Do the charges −1, −1 and 1.2 bind at masses 1, 0.9 and 1?

In the 3D continuum (ħ = 1), three particles with masses 1, 0.9 and 1 and charges −1, −1 and 1.2 have
H = p₁²/2 + 5p₂²/9 + p₃²/2 + 1/r₁₂ − 1.2/r₁₃ − 1.2/r₂₃.
E is the bottom of the spectrum at zero total momentum, with no exchange symmetry imposed.

Final and intermediate bounds are rounded outwards (lower ones down, upper ones up), with their coefficients rounded in the safe direction. Percentages come from the printed numbers.

1. The threshold. The atom 13 has reduced mass 1/2 and energy −0.36 and the atom 23 has reduced mass 9/19 and energy −162/475, so binding means E < −0.36. Far away, particle 2 feels −1/(5r), which guarantees some binding but not how much.

2. One exponential. Any state's mean energy bounds E from above. Put r₁₂ = x + y, r₁₃ = x + z, r₂₃ = y + z, with volume r₁₂r₁₃r₂₃ dx dy dz. For the weight exp(−αx − βy − γz), let Π = αβγ. In units of 1/Π³, the overlap (the integral of 1) is 2(α + β + γ)(αβ + αγ + βγ) − 4Π, and the integral of 1/r₁₂ is 2α²β² + (α + β + γ)Π. By parts, ψ = e^(−F) has ⟨p²⟩ = ⟨∇²F⟩/2. Between two exponentials with exponents a, b and a′, b′ at a particle, its p² gives (a + b)(a′ + b′) − (ab′ + a′b)(1 − cos θ), with θ the angle there, and the integral of 1 − cos θ₁ is 4α²(β + γ). Take ψ = exp(r₁₂/2 − 13r₁₃/2 − 5r₂₃).
ψ² has (α, β, γ) = (12, 9, 23), Π = 2484 and overlap 2·44·591 − 4·2484 = 42072. 1/r₁₂ gives 2·108² + 109296 = 132624, 1/r₁₃ gives 2·276² + 109296 = 261648 and 1/r₂₃ gives 2·207² + 109296 = 194994.
Then p₁² gives −(1/2)·132624 + (13/2)·261648 = 1634400, p₂² gives −(1/2)·132624 + 5·194994 = 908658 and p₃² gives (13/2)·261648 + 5·194994 = 2675682. The kinetic energy is (1/2)·1634400 + (5/9)·908658 + (1/2)·2675682 = 2659851 and the net attraction is −132624 + 1.2·261648 + 1.2·194994 = 415346.4.
Multiplying the exponents by λ gives ⟨H⟩ ≤ 63.2215λ² − 9.87227λ. At λ ≈ 0.07808, E ≤ −9.87227²/(4·63.2215) ≤ −0.38539. That is 7.1% below −0.36.

3. Two exponentials. Take ψ = φ + 2χ/3, with φ = exp(−5r₁₃ − 2r₂₃) and χ = exp(−2r₁₃ − 5r₂₃).
φ² has (α, β, γ) = (10, 4, 14), Π = 560 and overlap 2·28·236 − 4·560 = 10976. 1/r₁₂ gives 2·40² + 15680 = 18880, 1/r₁₃ gives 2·140² + 15680 = 54880 and 1/r₂₃ gives 2·56² + 15680 = 21952.
Then p₁² gives 5·54880 = 274400, p₂² gives 2·21952 = 43904 and p₃² gives 5·54880 + 2·21952 = 318304. The kinetic energy is (1/2)·274400 + (5/9)·43904 + (1/2)·318304 = 2886688/9 and the net attraction is −18880 + 1.2·54880 + 1.2·21952 = 73318.4.
φχ has (α, β, γ) = (7, 7, 14), Π = 686 and overlap 2·28·245 − 4·686 = 10976. 1/r₁₂ gives 2·49² + 19208 = 24010, 1/r₁₃ gives 2·98² + 19208 = 38416 and 1/r₂₃ gives 2·98² + 19208 = 38416. The three 1 − cos θ give 4116, 4116 and 10976.
Then p₁² gives 10·10976 = 109760, p₂² gives 10·10976 = 109760 and p₃² gives 49·10976 − 29·10976 = 219520. The kinetic energy is (1/2)·109760 + (5/9)·109760 + (1/2)·219520 = 2030560/9 and the net attraction is −24010 + 1.2·38416 + 1.2·38416 = 68188.4.
χ² has (α, β, γ) = (4, 10, 14), Π = 560 and overlap 2·28·236 − 4·560 = 10976. 1/r₁₂ gives 2·40² + 15680 = 18880, 1/r₁₃ gives 2·56² + 15680 = 21952 and 1/r₂₃ gives 2·140² + 15680 = 54880.
Then p₁² gives 2·21952 = 43904, p₂² gives 5·54880 = 274400 and p₃² gives 2·21952 + 5·54880 = 318304. The kinetic energy is (1/2)·43904 + (5/9)·274400 + (1/2)·318304 = 3001936/9 and the net attraction is −18880 + 1.2·21952 + 1.2·54880 = 73318.4.
Relative to φ², the other two have the weights (4/3)·(40/49)³ ≈ 0.7253214 and (4/9)·1³ = 4/9. The sums are about 23815.35 for the norm, 632632.3 for the kinetic energy and 155362.9 for the attraction.
Multiplying the exponents by λ gives ⟨H⟩ ≤ 26.5641λ² − 6.52364λ. At λ ≈ 0.1228, E ≤ −6.52364²/(4·26.5641) ≤ −0.40052.

Result: E ≤ −0.40052. The system is bound by at least 0.40052 − 0.36 = 0.04052, or about 11.3% of the atom's binding energy. A large basis gives −0.40878 (uncertified), so the proof finds about 83% of the binding.
Step 3's state has ⟨1/r₁₂⟩ ≤ 0.231, ⟨1/r₁₃⟩ ≈ 0.477 and ⟨1/r₂₃⟩ ≈ 0.383. So it stays below −0.36 while the coefficient of 1/r₁₂ is under 1 + 0.04052/0.231 ≥ 1.17.

Second case. Three particles with masses 1, 0.9 and 1 and charges −1, −0.95 and 1.2 have
H = p₁²/2 + 5p₂²/9 + p₃²/2 + 0.95/r₁₂ − 1.2/r₁₃ − 1.14/r₂₃.

1. The threshold. The atom 13 has reduced mass 1/2 and energy −0.36 and the atom 23 has reduced mass 9/19 and energy −0.3078, so binding means E < −0.36. Far away, particle 2 feels −0.19/r, which guarantees some binding but not how much.

2. One exponential. Take ψ = exp(−r₁₃ − r₂₃/2).
ψ² has (α, β, γ) = (2, 1, 3), Π = 6 and overlap 2·6·11 − 4·6 = 108. 1/r₁₂ gives 2·2² + 36 = 44, 1/r₁₃ gives 2·6² + 36 = 108 and 1/r₂₃ gives 2·3² + 36 = 54.
Then p₁² gives 108, p₂² gives (1/2)·54 = 27 and p₃² gives 108 + (1/2)·54 = 135. The kinetic energy is (1/2)·108 + (5/9)·27 + (1/2)·135 = 273/2 and the net attraction is −0.95·44 + 1.2·108 + 1.14·54 = 149.36.
Multiplying the exponents by λ gives ⟨H⟩ ≤ 1.26389λ² − 1.38296λ. At λ ≈ 0.5471, E ≤ −1.38296²/(4·1.26389) ≤ −0.37831. That is 5.1% below −0.36.

3. Two exponentials. Take ψ = φ + 0.8χ, with φ = exp(−9r₁₃ − 3r₂₃) and χ = exp(−4r₁₃ − 9r₂₃).
φ² has (α, β, γ) = (18, 6, 24), Π = 2592 and overlap 2·48·684 − 4·2592 = 55296. 1/r₁₂ gives 2·108² + 124416 = 147744, 1/r₁₃ gives 2·432² + 124416 = 497664 and 1/r₂₃ gives 2·144² + 124416 = 165888.
Then p₁² gives 9·497664 = 4478976, p₂² gives 3·165888 = 497664 and p₃² gives 9·497664 + 3·165888 = 4976640. The kinetic energy is (1/2)·4478976 + (5/9)·497664 + (1/2)·4976640 = 5004288 and the net attraction is −0.95·147744 + 1.2·497664 + 1.14·165888 = 645952.32.
φχ has (α, β, γ) = (13, 12, 25), Π = 3900 and overlap 2·50·781 − 4·3900 = 62500. 1/r₁₂ gives 2·156² + 195000 = 243672, 1/r₁₃ gives 2·325² + 195000 = 406250 and 1/r₂₃ gives 2·300² + 195000 = 375000. The three 1 − cos θ give 25012, 21888 and 62500.
Then p₁² gives 36·62500 = 2250000, p₂² gives 27·62500 = 1687500 and p₃² gives 156·62500 − 93·62500 = 3937500. The kinetic energy is (1/2)·2250000 + (5/9)·1687500 + (1/2)·3937500 = 4031250 and the net attraction is −0.95·243672 + 1.2·406250 + 1.14·375000 = 683511.6.
χ² has (α, β, γ) = (8, 18, 26), Π = 3744 and overlap 2·52·820 − 4·3744 = 70304. 1/r₁₂ gives 2·144² + 194688 = 236160, 1/r₁₃ gives 2·208² + 194688 = 281216 and 1/r₂₃ gives 2·468² + 194688 = 632736.
Then p₁² gives 4·281216 = 1124864, p₂² gives 9·632736 = 5694624 and p₃² gives 4·281216 + 9·632736 = 6819488. The kinetic energy is (1/2)·1124864 + (5/9)·5694624 + (1/2)·6819488 = 7135856 and the net attraction is −0.95·236160 + 1.2·281216 + 1.14·632736 = 834426.24.
Relative to φ², the other two have the weights 1.6·(216/325)³ ≈ 0.4697115 and 0.64·(9/13)³ ≈ 0.2123623. The sums are about 99582.89 for the norm, 8413199 for the kinetic energy and 1144206 for the attraction.
Multiplying the exponents by λ gives ⟨H⟩ ≤ 84.4844λ² − 11.4899λ. At λ ≈ 0.06800, E ≤ −11.4899²/(4·84.4844) ≤ −0.39065.

Result: E ≤ −0.39065. The system is bound by at least 0.39065 − 0.36 = 0.03065, or about 8.5% of the atom's binding energy. A large basis gives −0.39765 (uncertified), so the proof finds about 81% of the binding.
Step 3's state has ⟨1/r₁₂⟩ ≤ 0.214, ⟨1/r₁₃⟩ ≈ 0.511 and ⟨1/r₂₃⟩ ≈ 0.325. So it stays below −0.36 while the coefficient of 1/r₁₂ is under 0.95 + 0.03065/0.214 ≥ 1.09.